An exciton in a spherical nanocrystal with an ionized donor

An electron (1) and a hole (2) have the mass ratio m₂/m₁ = 3. In excitonic units, without image forces, H = −0.375∇₁² − 0.125∇₂² − 1/r₁ + 1/r₂ − 1/r₁₂, in the continuum ball r < 0.25, with ψ = 0 at its wall. Enclose E, the lowest L = 0 level.

Bounds are rounded outwards (lower ones, floors and orbital energies down, and upper ones and Ritz values up). Gaps and differences come from the printed numbers.

With T₁ and T₂ the kinetic terms, 0.1T₁ + 0.005T₂ − 1/r₁₂ is hydrogen-like with 1/μ = 0.07625, so it's at least −μ/2 ≥ −6.6. The rest, with 0.9T₁ and 0.995T₂, has independent particles. Their orbitals, bounded by local energies and named as in hydrogen, put floors under the first levels. The last column is an estimate from above, from the largest basis below.
level | orbitals | their energies | floor | Ritz value
1 | 1s 1s | 43.3, 28.9 | 65.6 | 71.3
2 | 1s 2s | 43.3, 90.7 | 127.4 | 133.2
3 | 2p 2p | 101.5, 47.5 | 142.4 | 153.9
4 | 2s 1s | 200.6, 28.9 | 222.9 | 233.3
5 | 2p 3p | 101.5, 128.0 | 222.9 | 235.3
Given a floor ρ under level 2, Temple's inequality is E ≥ ⟨H⟩ − variance/(ρ − ⟨H⟩) for ⟨H⟩ < ρ. Lehmann's method optimizes it, and can use any later floor that exceeds the previous level's Ritz value, as at levels 2, 3 and 4.

Let x₁, x₂ and x₁₂ be the distances in units of the radius. Trial functions are (1 − x₁)(1 − x₂) times a polynomial Q in them.
Q = 1 has, in the unit ball, ⟨−½∇₁²⟩ = 5, ⟨−½∇₂²⟩ = 5, ⟨1/x₁⟩ = 5/2, ⟨1/x₂⟩ = 5/2 and ⟨1/x₁₂⟩ = 25/14. In H these count 12, 4, −4, 4 and −4 times. So ⟨H⟩ ≈ 60.00 + 20.00 − 10.00 + 10.00 − 7.14, and E ≤ 72.9. With variance 787.9, Temple subtracts 787.9/54.54: E ≥ 58.4, which is weaker than level 1's floor.
Q = 3 + x₂ − x₁₂ has ⟨−½∇₁²⟩ = 5019/995, ⟨−½∇₂²⟩ = 9999/1990, ⟨1/x₁⟩ = 28441/10945, ⟨1/x₂⟩ = 26533/10945 and ⟨1/x₁₂⟩ = 1913/995. So ⟨H⟩ ≈ 60.53 + 20.10 − 10.39 + 9.70 − 7.69, and E ≤ 72.3. With variance 456.7, Temple subtracts 456.7/55.15: E ≥ 63.9, which is weaker than level 1's floor.
Q = 14 + 17x₁ + 40x₂ − 6x₁₂ − 18x₁² − 3x₁x₂ − 29x₂² − x₂x₁₂ + 2x₁₂² has ⟨−½∇₁²⟩ ≈ 4.96365, ⟨−½∇₂²⟩ ≈ 4.99008, ⟨1/x₁⟩ ≈ 2.53568, ⟨1/x₂⟩ ≈ 2.30030 and ⟨1/x₁₂⟩ ≈ 1.83271. So ⟨H⟩ ≈ 59.56 + 19.96 − 10.14 + 9.20 − 7.33, and E ≤ 71.3. With variance 10.51, Temple subtracts 10.51/56.15: E ≥ 71.0.

All Q up to a given degree, with gaps relative to ⟨1/r₁₂⟩ ≈ 7.33:
degree | functions | level whose floor is used | Lehmann lower | Ritz upper | relative gap | seconds, given the integrals
0 | 1 | 2 | 58 | 72.9 | 2.0 | 0.006
1 | 4 | 2 | 65.3 | 72.12 | 0.93 | 0.01
2 | 10 | 4 | 71.212 | 71.2505 | 0.0053 | 0.01
3 | 20 | 4 | 71.231 | 71.2441 | 0.0018 | 0.02
4 | 35 | 4 | 71.24116 | 71.241371 | 2.9e-5 | 0.02
5 | 56 | 4 | 71.241307 | 71.2413471 | 5.5e-6 | 0.02
7 | 120 | 4 | 71.2413409 | 71.24134326 | 3.2e-7 | 0.03
9 | 220 | 4 | 71.24134279 | 71.24134318 | 5.3e-8 | 0.07
The first of these printed bounds to beat the floor 65.6 is at degree 2.

At degree 5, keeping only some powers of x₁₂, with the best Ritz value standing for E:
powers | functions | Lehmann | Ritz | E − Lehmann | Ritz − E
0 only | 21 | 71.03 | 71.36 | 0.21 | 0.12
0, 2, 4 | 34 | 71.164 | 71.254 | 0.077 | 0.013
0, 1 | 36 | 71.232 | 71.2446 | 0.0093 | 0.0033

The best function's kinetic energies are 59.54 and 19.97, and the central charge contributes −10.12 and 9.187 (uncertified). As the radius varies:
radius | lower | upper
0.15 | 206.836 | 206.837
0.2 | 113.863 | 113.864
0.25 | 71.241 | 71.242
0.3 | 48.310 | 48.311